# A lower bound that keeps the on-site repulsion, by freezing one spin at a time: 6 electrons in 5 orbitals of [HS···CH₃···SH]⁻ with C 1.85 Å from S5 and 3.99 Å from S7

The reacting complex [HS···CH₃···SH]⁻, with C 1.85 Å from S5 and 3.99 Å from S7, in a straight line. Bond lengths in Å: C–H3 1.08. We keep 6 electrons in 5 atom-centred combinations of RHF/cc-pVDZ orbitals, and freeze the other 38. They are 1 = sp(C→H3), 2 = s(H3), 3 = sp(C→S5), 4 = sp(S5→C), 5 = p(S7). Only the Coulomb integrals (pp|qq) and the larger exchange integrals (pq|pq) are kept, and the mean field of the others is included in h.

H = Σ h_pq E_pq + ½ Σ (pq|rs) (E_pq E_rs − δ_qr E_ps), where E_pq = a†_p↑ a_q↑ + a†_p↓ a_q↓. It is defined by these rounded integrals, in units of 10 millihartree, with h_pq = h_qp and (pq|rs) = (qp|rs) = (rs|pq). Any others are zero.
h11 = −205, h22 = −162, h33 = −204, h44 = −154, h55 = −103, h12 = −40, h13 = −7, h14 = −5, h15 = 1, h23 = −2, h24 = −4, h25 = −1, h34 = −29, h35 = 2, h45 = −1
(11|11) = 80, (11|22) = 50, (11|33) = 63, (11|44) = 32, (11|55) = 14, (22|22) = 81, (22|33) = 37, (22|44) = 24, (22|55) = 15, (33|33) = 73, (33|44) = 40, (33|55) = 13, (44|44) = 59, (44|55) = 10, (55|55) = 44
(13|13) = 6

Proved bounds are rounded outwards, gaps and percentages come from the printed bounds, and a number after “at most” is rounded up. Means, estimates and other approximate numbers below are rounded one at a time, so a list of them can miss its exact total in the last digit, and one that shows as zero may just be small.

The aim is to bound the lowest energy E of 6 electrons from below, by an argument whose matrices have only one row for each orbital. Write n1 = E_11, T12 = E_12 + E_21 and so on, and |A|² = A†A.

## A trial state

For an upper bound use a Gutzwiller state ψ. Start from the determinant with these molecular orbitals, given as unnormalized combinations of orbitals 1 to 5:
two electrons in each of (48, 50, 1, 0, 0), (1, −1, 43, 50, 0) and (−1, 1, −2, 2, 50)
Expand it in occupations of the original orbitals, and multiply each term by g_p for every doubly occupied p, with g = (1, 0.7, 0.85, 0.75, 0.9).
Summing exactly over its 100 determinants gives, for the occupations and the main hops,
⟨n1⟩ ≈ 1.11, ⟨n2⟩ ≈ 0.89, ⟨n3⟩ ≈ 0.93, ⟨n4⟩ ≈ 1.07, ⟨n5⟩ ≈ 1.99, ⟨T12⟩ ≈ 1.95, ⟨T13⟩ ≈ 0.07, ⟨T14⟩ ≈ 0.02, ⟨T34⟩ ≈ 1.94
The one-electron part of H has the mean −1068.29 and the repulsion 414.22, both rounded up, so E ≤ −654.07.

## Dropping the fluctuations

Measure the charges from round values near their means, δn = n − (1.1, 0.9, 0.9, 1.1, 2), and let W = ½ Σ (pp|qq) δn_p δn_q, summed over all p and q. Each exchange integral contributes ½ (pq|pq)(T_pq² − n_p − n_q) to H. Centre its square in the same way, and let
X = 3(T13 − 0.1)²
Then
H − W − X = −581.615 + 4.9 n1 + 15.1 n2 − 5.2 n3 − 5.8 n4 + 14.6 n5 − 40 T12 − 6.4 T13 − 5 T14 + T15 − 2 T23 − 4 T24 − T25 − 29 T34 + 2 T35 − T45
Call the matrix of this one-electron operator F. Its eigenvalues, rounded down and checked exactly, are −41.55, −23.35, 14.04, 23.91 and 50.53. The Coulomb matrix (pp|qq) is positive definite, so dropping W and X and filling the lowest levels gives Onsager's bound, E ≥ −581.615 − 2·41.55 − 2·23.35 + 2·14.04 = −683.335.

That is about 29.27 below the upper bound, and ⟨W⟩ in ψ accounts for 22.86 of it, because hopping keeps the charges fluctuating:
⟨δn1²⟩ ≈ 0.41, ⟨δn2²⟩ ≈ 0.41, ⟨δn3²⟩ ≈ 0.39, ⟨δn4²⟩ ≈ 0.39, ⟨δn5²⟩ ≈ 0.01

## How much on-site repulsion can be kept

The next argument can handle on-site terms ½ u_p δn_p², so take as much of them out of W as leaves the rest a sum of squares. Then Σ u_p c_p² can't exceed Σ (pp|qq) c_p c_q for any charges c that add up to zero. The tightest limits from moving one charge between two orbitals, along with the tightest for each orbital, are
u1 + u2 ≤ 61, u1 + u3 ≤ 27, u1 + u4 ≤ 75, u3 + u4 ≤ 52, u4 + u5 ≤ 83
W is smallest on a pattern of charges near c = (−3, 1, 3, −1, 0), which gives the limit 9 u1 + u2 + 9 u3 + u4 ≤ 209.
Each unit of u_p gains about ½ ⟨δn_p²⟩, and the estimates here use unrounded values. Equal values can go up to about 10.3, for an estimated gain of 8.3. By this estimate, it is better to spend where the fluctuation is largest for its coefficient in these limits. Within the limits from every possible c, we maximize a weighted sum of the √(u_p + ū), where ū is the limit for equal values. We try weighting by the fluctuations, and then by how fast each u_p raises the next argument's bound, and keep the u with the higher bound. Tuning numerically gives
u = (6, 35, 6, 25, 7), with an estimated gain of 14.4.
With these values, the rest of W is smallest on a pattern of charges near c = (3, −2, −3, 2, 0), which gives the limit 9 u1 + 4 u2 + 9 u3 + 4 u4 ≤ 359.
The δn add up to zero, so eliminate δn5 from W′ = W − ½ Σ u_p δn_p² and complete the square in each of the others in turn. The weights are about 42, 6.2, 5.9 and 1.3, all positive, so W′ ≥ 0, and dropping it leaves a Hubbard model.

## Freezing one spin at a time

Let z_p = n_p − 1 and s_pσ = 2 a†_pσ a_pσ − 1, which is ±1. Then ½ u_p z_p² = Δ_p (1 + s_p↑ s_p↓), with Δ = u/4. Following Langer and Mattis, give half of this interaction to each spin. The up electrons then move in a potential ±Δ_p that the down electrons set:
K↑ = Σ M_pq (a†_p↑ a_q↑ − ½ δ_pq), with M_pq = f_pq + δ_pq Δ_p s_p↓,
and likewise for K↓. Off the diagonal, f = F. On it, f_pp = F_pp − u_p z̄_p − μ − v_p, where z̄ = z − δn is roughly the mean of z, and μ is a chemical potential, which is tuned, and usually puts zero between the filled and empty eigenvalues of f, or near a half-filled one. The terms v_p z_p are held back to cancel ones that the squares will produce, so v is adjusted to match those, both before and after the squares are rounded. Take
Δ = (1.5, 8.75, 1.5, 6.25, 1.75)
z̄ = (0.1, −0.1, −0.1, 0.1, 1)
μ = 14
v = (−0.2, 1.5, 0, −0.4, −1.5)
Then f has the diagonal (−9.5, 3.1, −18.6, −21.9, −4.9). The constant gains tr F + Σ Δ + ½ Σ u z̄² + μ Σ z, and becomes −581.615 + 23.6 + 19.75 + 3.86 + 14 = −520.405. So
H ≥ K↑ + K↓ − 520.405 − 0.2 z1 + 1.5 z2 − 0.4 z4 − 1.5 z5

For two vectors χ and φ, let C = Σ χ_p a_p↑ and B = Σ (Mφ)_p a_p↑. The s_p↓ commute with every a_q↑, so B†B + BB† is just |Mφ|², and the terms with six fermion operators cancel between these two squares:
|wC + B|² + |wC† − B†|² = w² |χ|² + |Mφ|² + w ([C†, B] + [B†, C])
If the χ and φ run over dual bases, the commutators add up to 4K↑. Since s² = 1, |Mφ|² = φ·Qφ + 2 Σ Δ_p φ_p (fφ)_p s_p↓, where Q = f² + Δ². So, dividing by 4w and adding the two spins,
K↑ + K↓ ≥ −Σ (w |χ|² + φ·Qφ/w)/2 − Σ r_p z_p, with r_p = Δ_p Σ φ_p (fφ)_p/w,
where the unlabelled sums run over the basis, and each member has its own w > 0. Call the first sum the cost. The lower triangle of Q, rounded, is
1: 1759
2: 288, 1707
3: 407, 401, 1238
4: 502, 334, 1213, 1402
5: 18, −38, −22, −32, 34

## Choosing the basis

The simplest choice makes χ = φ each orbital in turn, with w = √Q_pp. The cost is then about 41.9 + 41.3 + 35.2 + 37.4 + 5.8 = 161.6, which would give about −682.0 if the terms in z still cancelled. That wastes the off-diagonal part of Q. Replacing the basis vector φ⁽ᵏ⁾ by φ⁽ᵏ⁾ − x φ⁽ʲ⁾, and χ⁽ʲ⁾ by χ⁽ʲ⁾ + x χ⁽ᵏ⁾, keeps the bases dual. To second order it is best at x = Q_jk/(w_j (w_j + w_k)), where it gains Q_jk²/(2 w_j w_k (w_j + w_k)). These are the pairs with a Q_jk that is not rounded to zero, or the twelve largest if there are more, worked out from the unrounded Q.

| j, k | x | estimated gain |
| --- | --- | --- |
| 1, 2 | 0.08 | 0.29 |
| 1, 3 | 0.13 | 0.73 |
| 1, 4 | 0.15 | 1.01 |
| 1, 5 | 0.01 | 0.01 |
| 2, 3 | 0.13 | 0.72 |
| 2, 4 | 0.10 | 0.46 |
| 2, 5 | −0.02 | 0.06 |
| 3, 4 | 0.47 | 7.68 |
| 3, 5 | −0.02 | 0.03 |
| 4, 5 | −0.02 | 0.05 |

No basis can bring the cost below the trace of √Q, which is about 147.4. That is reached when Σ w χχᵀ = √Q, so take the χ from completing squares in √Q, which to first order gives the x above. We choose the basis before the last adjustment of v, and so with a Q slightly different from the one shown. The dual vectors φ form a triangular matrix. Round it to one decimal, move entries below its diagonal by 0.1 where that lowers the cost, and drop those that gain almost nothing. The χ are then the exact duals of the φ, and are shown rounded. Each w is near √(φ·Qφ/|χ|²), and each cost (w |χ|² + φ·Qφ/w)/2 is rounded up.

| φ | χ | φ·Qφ | w | cost |
| --- | --- | --- | --- | --- |
| (1, 0, 0, 0, 0) | (1, 0.1, 0.11, 0.177, 0) | 1759.5 | 41 | 43.06 |
| (−0.1, 1, 0, 0, 0) | (0, 1, 0.1, 0.07, 0) | 1667 | 41 | 41.14 |
| (−0.1, −0.1, 1, 0, 0) | (0, 0, 1, 0.7, 0) | 1117 | 27 | 40.81 |
| (−0.1, 0, −0.7, 1, 0) | (0, 0, 0, 1, 0) | 285 | 17 | 16.89 |
| (0, 0, 0, 0, 1) | (0, 0, 0, 0, 1) | 34 | 5.9 | 5.84 |

They give r ≈ (−0.2004, 1.4605, −0.0392, −0.4044, −1.4534). Since |z_p| ≤ 1, what is left of Σ (v_p − r_p) z_p is at least −0.14. Hence
E ≥ −520.405 − 43.06 − 41.14 − 40.81 − 16.89 − 5.84 − 0.14 = −668.285
which closes 51% of the gap between Onsager's bound and the upper bound.

## Where the slack is

The lower bound is at most 14.22 below the upper bound. Evaluating each nonnegative part in ψ shows where that slack lies.

| part | slack |
| --- | --- |
| W′, the repulsion that was dropped | 8.42 |
| X, the exchange squares | 3.02 |
| the squares of the first row | 0.48 |
| the squares of the second row | 0.10 |
| the squares of the third row | 0.76 |
| the squares of the fourth row | 0.37 |
| the squares of the fifth row | 0.94 |
| rounding, and the leftover terms in z | 0.11 |
| rounding of the total and of the rows above | 0.02 |

## Result

So, rounding outwards, −668.29 ≤ E ≤ −654.07 is proved for this Hamiltonian. The window is 14.22 wide (about 142 millihartree). Diagonalizing in floating point gives E ≈ −654.44, which isn't part of the proof.

# The same method for 6 electrons in 5 orbitals of [HS···CH₃···SH]⁻ with C 2.04 Å from S5 and 2.50 Å from S7

The reacting complex [HS···CH₃···SH]⁻, with C 2.04 Å from S5 and 2.50 Å from S7, in a straight line. Bond lengths in Å: C–H3 1.08. We keep 6 electrons in 5 atom-centred combinations of RHF/cc-pVDZ orbitals, and freeze the other 38. They are 1 = sp(C→H3), 2 = s(H3), 3 = p(C→S5), 4 = sp(S5→C), 5 = p(S7). Only the Coulomb integrals (pp|qq) and the larger exchange integrals (pq|pq) are kept, and the mean field of the others is included in h.

H = Σ h_pq E_pq + ½ Σ (pq|rs) (E_pq E_rs − δ_qr E_ps), where E_pq = a†_p↑ a_q↑ + a†_p↓ a_q↓. It is defined by these rounded integrals, in units of 10 millihartree, with h_pq = h_qp and (pq|rs) = (qp|rs) = (rs|pq). Any others are zero.
h11 = −214, h22 = −170, h33 = −201, h44 = −155, h55 = −128, h12 = −40, h13 = −4, h14 = −7, h15 = −4, h23 = −2, h24 = −3, h25 = −2, h34 = −22, h35 = 8, h45 = −3
(11|11) = 81, (11|22) = 51, (11|33) = 63, (11|44) = 30, (11|55) = 22, (22|22) = 82, (22|33) = 38, (22|44) = 24, (22|55) = 20, (33|33) = 67, (33|44) = 35, (33|55) = 22, (44|44) = 56, (44|55) = 13, (55|55) = 46
(13|13) = 7

The aim is to bound the lowest energy E of 6 electrons from below, by an argument whose matrices have only one row for each orbital.

## A trial state

For an upper bound use a Gutzwiller state ψ. Start from the determinant with these molecular orbitals, given as unnormalized combinations of orbitals 1 to 5:
two electrons in each of (19, 20, 0, 0, 0), (0, −1, 13, 20, 1) and (0, 0, −3, 2, 20)
Expand it in occupations of the original orbitals, and multiply each term by g_p for every doubly occupied p, with g = (1, 0.7, 0.8, 0.75, 0.65).
Summing exactly over its 81 determinants gives, for the occupations and the main hops,
⟨n1⟩ ≈ 1.11, ⟨n2⟩ ≈ 0.90, ⟨n3⟩ ≈ 0.78, ⟨n4⟩ ≈ 1.32, ⟨n5⟩ ≈ 1.89, ⟨T12⟩ ≈ 1.96, ⟨T13⟩ ≈ 0.05, ⟨T14⟩ ≈ 0.07, ⟨T34⟩ ≈ 1.76, ⟨T35⟩ ≈ −0.72
The one-electron part of H has the mean −1118.38 and the repulsion 452.98, both rounded up, so E ≤ −665.40.

## Dropping the fluctuations

Measure the charges from round values near their means, δn = n − (1.1, 0.9, 0.8, 1.3, 1.9), and let W = ½ Σ (pp|qq) δn_p δn_q, summed over all p and q. Each exchange integral contributes ½ (pq|pq)(T_pq² − n_p − n_q) to H. Centre its square in the same way, and let
X = 3.5 T13²
Then
H − W − X = −620.405 + 8.2 n1 + 18.5 n2 + 6.4 n3 − 2.9 n4 + 13.1 n5 − 40 T12 − 4 T13 − 7 T14 − 4 T15 − 2 T23 − 3 T24 − 2 T25 − 22 T34 + 8 T35 − 3 T45
Its eigenvalues, rounded down and checked exactly, are −32.92, −15.86, 9.7, 28.55 and 53.81. The Coulomb matrix (pp|qq) is positive definite, so dropping W and X and filling the lowest levels gives Onsager's bound, E ≥ −620.405 − 2·32.92 − 2·15.86 + 2·9.7 = −698.565.

That is about 33.17 below the upper bound, and ⟨W⟩ in ψ accounts for 24.55 of it, because hopping keeps the charges fluctuating:
⟨δn1²⟩ ≈ 0.41, ⟨δn2²⟩ ≈ 0.41, ⟨δn3²⟩ ≈ 0.38, ⟨δn4²⟩ ≈ 0.36, ⟨δn5²⟩ ≈ 0.10

## How much on-site repulsion can be kept

The next argument can handle on-site terms ½ u_p δn_p², so take as much of them out of W as leaves the rest a sum of squares. Then Σ u_p c_p² can't exceed Σ (pp|qq) c_p c_q for any charges c that add up to zero. The tightest limits from moving one charge between two orbitals, along with the tightest for each orbital, are
u1 + u2 ≤ 61, u1 + u3 ≤ 22, u3 + u4 ≤ 53, u3 + u5 ≤ 69
W is smallest on a pattern of charges near c = (−4, 1, 4, −1, 0), which gives the limit 16 u1 + u2 + 16 u3 + u4 ≤ 298.
Equal values can go up to about 8.5, for an estimated gain of 7.0. Tuning numerically gives
u = (6, 33, 2, 31, 41), with an estimated gain of 16.0.
With these values, the rest of W is smallest on a pattern of charges near c = (1, −1, −1, 0, 1), which gives the limit u1 + u2 + u3 + u5 ≤ 84.
The δn add up to zero, so eliminate δn5 from W′ = W − ½ Σ u_p δn_p² and complete the square in each of the others in turn. The weights are about 18, 4.3, 0.94 and 0.74, all positive, so W′ ≥ 0, and dropping it leaves a Hubbard model.

## Freezing one spin at a time

Take
Δ = (1.5, 8.25, 0.5, 7.75, 10.25)
z̄ = (0.1, −0.1, −0.2, 0.3, 0.9)
μ = 14
v = (−0.2, 1.2, 0.1, −3, −8.8)
Then f has the diagonal (−6.2, 6.6, −7.3, −23.2, −29). The constant gains tr F + Σ Δ + ½ Σ u z̄² + μ Σ z, and becomes −620.405 + 43.3 + 28.25 + 18.235 + 14 = −516.62. So
H ≥ K↑ + K↓ − 516.62 − 0.2 z1 + 1.2 z2 + 0.1 z3 − 3 z4 − 8.8 z5

The lower triangle of Q, rounded, is
1: 1722
2: 21, 1729
3: 256, 211, 622
4: 426, 380, 681, 1149
5: 210, 198, −204, 15, 1039

## Choosing the basis

The simplest choice makes χ = φ each orbital in turn, with w = √Q_pp. The cost is then about 41.5 + 41.6 + 24.9 + 33.9 + 32.2 = 174.1, which would give about −690.7 if the terms in z still cancelled. That wastes the off-diagonal part of Q. These are the pairs with a Q_jk that is not rounded to zero, or the twelve largest if there are more, worked out from the unrounded Q.

| j, k | x | estimated gain |
| --- | --- | --- |
| 1, 2 | 0.01 | 0.00 |
| 1, 3 | 0.09 | 0.48 |
| 1, 4 | 0.14 | 0.85 |
| 1, 5 | 0.07 | 0.22 |
| 2, 3 | 0.08 | 0.32 |
| 2, 4 | 0.12 | 0.68 |
| 2, 5 | 0.06 | 0.20 |
| 3, 4 | 0.46 | 4.66 |
| 3, 5 | −0.14 | 0.45 |
| 4, 5 | 0.01 | 0.00 |

No basis can bring the cost below the trace of √Q, which is about 164.7. That is reached when Σ w χχᵀ = √Q, so take the χ from completing squares in √Q, which to first order gives the x above.

| φ | χ | φ·Qφ | w | cost |
| --- | --- | --- | --- | --- |
| (1, 0, 0, 0, 0) | (1, 0, 0.1, 0.16, 0.086) | 1721.7 | 41 | 42.38 |
| (0, 1, 0, 0, 0) | (0, 1, 0.1, 0.16, 0.086) | 1729 | 41 | 42.47 |
| (−0.1, −0.1, 1, 0, 0) | (0, 0, 1, 0.6, −0.24) | 563 | 20 | 28.26 |
| (−0.1, −0.1, −0.6, 1, 0) | (0, 0, 0, 1, 0.1) | 485.7 | 22 | 22.15 |
| (−0.1, −0.1, 0.3, −0.1, 1) | (0, 0, 0, 0, 1) | 882 | 30 | 29.7 |

They give r ≈ (−0.232, 1.186, 0.108, −3.008, −8.781). Since |z_p| ≤ 1, what is left of Σ (v_p − r_p) z_p is at least −0.09. Hence
E ≥ −516.62 − 42.38 − 42.47 − 28.26 − 22.15 − 29.7 − 0.09 = −681.67
which closes 51% of the gap between Onsager's bound and the upper bound.

## Where the slack is

The lower bound is at most 16.27 below the upper bound.

| part | slack |
| --- | --- |
| W′, the repulsion that was dropped | 8.59 |
| X, the exchange squares | 3.58 |
| the squares of the first row | 0.47 |
| the squares of the second row | 0.15 |
| the squares of the third row | 0.63 |
| the squares of the fourth row | 0.52 |
| the squares of the fifth row | 2.20 |
| rounding, and the leftover terms in z | 0.11 |
| rounding of the total and of the rows above | 0.02 |

## Result

So −681.67 ≤ E ≤ −665.40 is proved for this Hamiltonian. The window is 16.27 wide (about 163 millihartree). Diagonalizing in floating point gives E ≈ −665.94, which isn't part of the proof.

# The same method for 6 electrons in 5 orbitals of [HS···CH₃···SH]⁻ with C 2.22 Å from S5 and 2.22 Å from S7

The reacting complex [HS···CH₃···SH]⁻, with C 2.22 Å from S5 and 2.22 Å from S7, in a straight line. Bond lengths in Å: C–H3 1.08. We keep 6 electrons in 5 atom-centred combinations of RHF/cc-pVDZ orbitals, and freeze the other 38. They are 1 = sp(C→H3), 2 = s(H3), 3 = p(C→S5), 4 = sp(S5→C), 5 = sp(S7→C). Only the Coulomb integrals (pp|qq) and the larger exchange integrals (pq|pq) are kept, and the mean field of the others is included in h.

H = Σ h_pq E_pq + ½ Σ (pq|rs) (E_pq E_rs − δ_qr E_ps), where E_pq = a†_p↑ a_q↑ + a†_p↓ a_q↓. It is defined by these rounded integrals, in units of 10 millihartree, with h_pq = h_qp and (pq|rs) = (qp|rs) = (rs|pq). Any others are zero.
h11 = −223, h22 = −177, h33 = −208, h44 = −154, h55 = −154, h12 = −40, h14 = −6, h15 = −7, h23 = −1, h24 = −3, h25 = −3, h34 = −16, h35 = 16, h45 = −3
(11|11) = 81, (11|22) = 51, (11|33) = 64, (11|44) = 28, (11|55) = 28, (22|22) = 82, (22|33) = 39, (22|44) = 24, (22|55) = 24, (33|33) = 66, (33|44) = 30, (33|55) = 30, (44|44) = 54, (44|55) = 15, (55|55) = 54
(13|13) = 7

The aim is to bound the lowest energy E of 6 electrons from below, by an argument whose matrices have only one row for each orbital.

## A trial state

For an upper bound use a Gutzwiller state ψ. Start from the determinant with these molecular orbitals, given as unnormalized combinations of orbitals 1 to 5:
two electrons in each of (49, 50, 1, 0, 0), (0, −1, 19, 50, 4) and (1, −1, −19, 4, 50)
Expand it in occupations of the original orbitals, and multiply each term by g_p for every doubly occupied p, with g = (1, 0.7, 0.85, 0.65, 0.65).
Summing exactly over its 100 determinants gives, for the occupations and the main hops,
⟨n1⟩ ≈ 1.13, ⟨n2⟩ ≈ 0.87, ⟨n3⟩ ≈ 0.77, ⟨n4⟩ ≈ 1.61, ⟨n5⟩ ≈ 1.61, ⟨T12⟩ ≈ 1.95, ⟨T13⟩ ≈ 0.01, ⟨T14⟩ ≈ 0.04, ⟨T15⟩ ≈ 0.10, ⟨T34⟩ ≈ 1.35, ⟨T35⟩ ≈ −1.35
The one-electron part of H has the mean −1187.84 and the repulsion 489.05, both rounded up, so E ≤ −698.79.

## Dropping the fluctuations

Measure the charges from round values near their means, δn = n − (1.1, 0.9, 0.8, 1.6, 1.6), and let W = ½ Σ (pp|qq) δn_p δn_q, summed over all p and q. Each exchange integral contributes ½ (pq|pq)(T_pq² − n_p − n_q) to H. Centre its square in the same way, and let
X = 3.5 T13²
Then
H − W − X = −659.345 + 8.8 n1 + 19.9 n2 + 9.8 n3 + 5.8 n4 + 5.8 n5 − 40 T12 − 6 T14 − 7 T15 − T23 − 3 T24 − 3 T25 − 16 T34 + 16 T35 − 3 T45
Its eigenvalues, rounded down and checked exactly, are −29.03, −13.35, 5.61, 31.94 and 54.9. The Coulomb matrix (pp|qq) is positive definite, so dropping W and X and filling the lowest levels gives Onsager's bound, E ≥ −659.345 − 2·29.03 − 2·13.35 + 2·5.61 = −732.885.

That is about 34.10 below the upper bound, and ⟨W⟩ in ψ accounts for 27.27 of it, because hopping keeps the charges fluctuating:
⟨δn1²⟩ ≈ 0.41, ⟨δn2²⟩ ≈ 0.41, ⟨δn3²⟩ ≈ 0.40, ⟨δn4²⟩ ≈ 0.27, ⟨δn5²⟩ ≈ 0.27

## How much on-site repulsion can be kept

The next argument can handle on-site terms ½ u_p δn_p², so take as much of them out of W as leaves the rest a sum of squares. Then Σ u_p c_p² can't exceed Σ (pp|qq) c_p c_q for any charges c that add up to zero. The tightest limits from moving one charge between two orbitals, along with the tightest for each orbital, are
u1 + u2 ≤ 61, u1 + u3 ≤ 19, u3 + u4 ≤ 60, u3 + u5 ≤ 60
W is smallest on a pattern of charges near c = (−4, 1, 5, −1, −1), which gives the limit 16 u1 + u2 + 25 u3 + u4 + u5 ≤ 340.
Equal values can go up to about 7.5, for an estimated gain of 6.6. Tuning numerically gives
u = (6, 30, 2, 37, 37), with an estimated gain of 17.8.
With these values, the rest of W is smallest on a pattern of charges near c = (−3, 2, 3, −1, −1), which gives the limit 9 u1 + 4 u2 + 9 u3 + u4 + u5 ≤ 277.
The δn add up to zero, so eliminate δn5 from W′ = W − ½ Σ u_p δn_p² and complete the square in each of the others in turn. The weights are about 18, 6.9, 0.72 and 1.2, all positive, so W′ ≥ 0, and dropping it leaves a Hubbard model.

## Freezing one spin at a time

Take
Δ = (1.5, 7.5, 0.5, 9.25, 9.25)
z̄ = (0.1, −0.1, −0.2, 0.6, 0.6)
μ = 16
v = (−0.3, 1, 0.1, −6, −6.2)
Then f has the diagonal (−7.5, 5.9, −5.9, −26.4, −26.2). The constant gains tr F + Σ Δ + ½ Σ u z̄² + μ Σ z, and becomes −659.345 + 50.1 + 28 + 13.54 + 16 = −551.705. So
H ≥ K↑ + K↓ − 551.705 − 0.3 z1 + z2 + 0.1 z3 − 6 z4 − 6.2 z5

The lower triangle of Q, rounded, is
1: 1744
2: 103, 1710
3: 24, 0, 548
4: 344, 327, 472, 1093
5: 374, 334, −463, −47, 1095

## Choosing the basis

The simplest choice makes χ = φ each orbital in turn, with w = √Q_pp. The cost is then about 41.8 + 41.4 + 23.4 + 33.1 + 33.1 = 172.8, which would give about −724.5 if the terms in z still cancelled. That wastes the off-diagonal part of Q. These are the pairs with a Q_jk that is not rounded to zero, or the twelve largest if there are more, worked out from the unrounded Q.

| j, k | x | estimated gain |
| --- | --- | --- |
| 1, 2 | 0.03 | 0.04 |
| 1, 3 | 0.01 | 0.00 |
| 1, 4 | 0.11 | 0.57 |
| 1, 5 | 0.12 | 0.68 |
| 2, 4 | 0.11 | 0.52 |
| 2, 5 | 0.11 | 0.55 |
| 3, 4 | 0.36 | 2.55 |
| 3, 5 | −0.35 | 2.44 |
| 4, 5 | −0.02 | 0.02 |

No basis can bring the cost below the trace of √Q, which is about 163.5. That is reached when Σ w χχᵀ = √Q, so take the χ from completing squares in √Q, which to first order gives the x above.

| φ | χ | φ·Qφ | w | cost |
| --- | --- | --- | --- | --- |
| (1, 0, 0, 0, 0) | (1, 0, 0, 0.1, 0.11) | 1743.5 | 41 | 42.22 |
| (0, 1, 0, 0, 0) | (0, 1, 0, 0.1, 0.11) | 1710 | 41 | 41.81 |
| (0, 0, 1, 0, 0) | (0, 0, 1, 0.5, −0.45) | 548.1 | 19 | 28.23 |
| (−0.1, −0.1, −0.5, 1, 0) | (0, 0, 0, 1, 0.1) | 663 | 26 | 25.88 |
| (−0.1, −0.1, 0.5, −0.1, 1) | (0, 0, 0, 0, 1) | 649 | 25 | 25.48 |

They give r ≈ (−0.26, 1.05, 0.12, −5.95, −6.25). Since |z_p| ≤ 1, what is left of Σ (v_p − r_p) z_p is at least −0.21. Hence
E ≥ −551.705 − 42.22 − 41.81 − 28.23 − 25.88 − 25.48 − 0.21 = −715.535
which closes 51% of the gap between Onsager's bound and the upper bound.

## Where the slack is

The lower bound is at most 16.75 below the upper bound.

| part | slack |
| --- | --- |
| W′, the repulsion that was dropped | 9.47 |
| X, the exchange squares | 3.60 |
| the squares of the first row | 0.44 |
| the squares of the second row | 0.04 |
| the squares of the third row | 0.49 |
| the squares of the fourth row | 1.35 |
| the squares of the fifth row | 1.10 |
| rounding, and the leftover terms in z | 0.25 |
| rounding of the total and of the rows above | 0.01 |

## Result

So, rounding outwards, −715.54 ≤ E ≤ −698.79 is proved for this Hamiltonian. The window is 16.75 wide (about 168 millihartree). Diagonalizing in floating point gives E ≈ −699.30, which isn't part of the proof.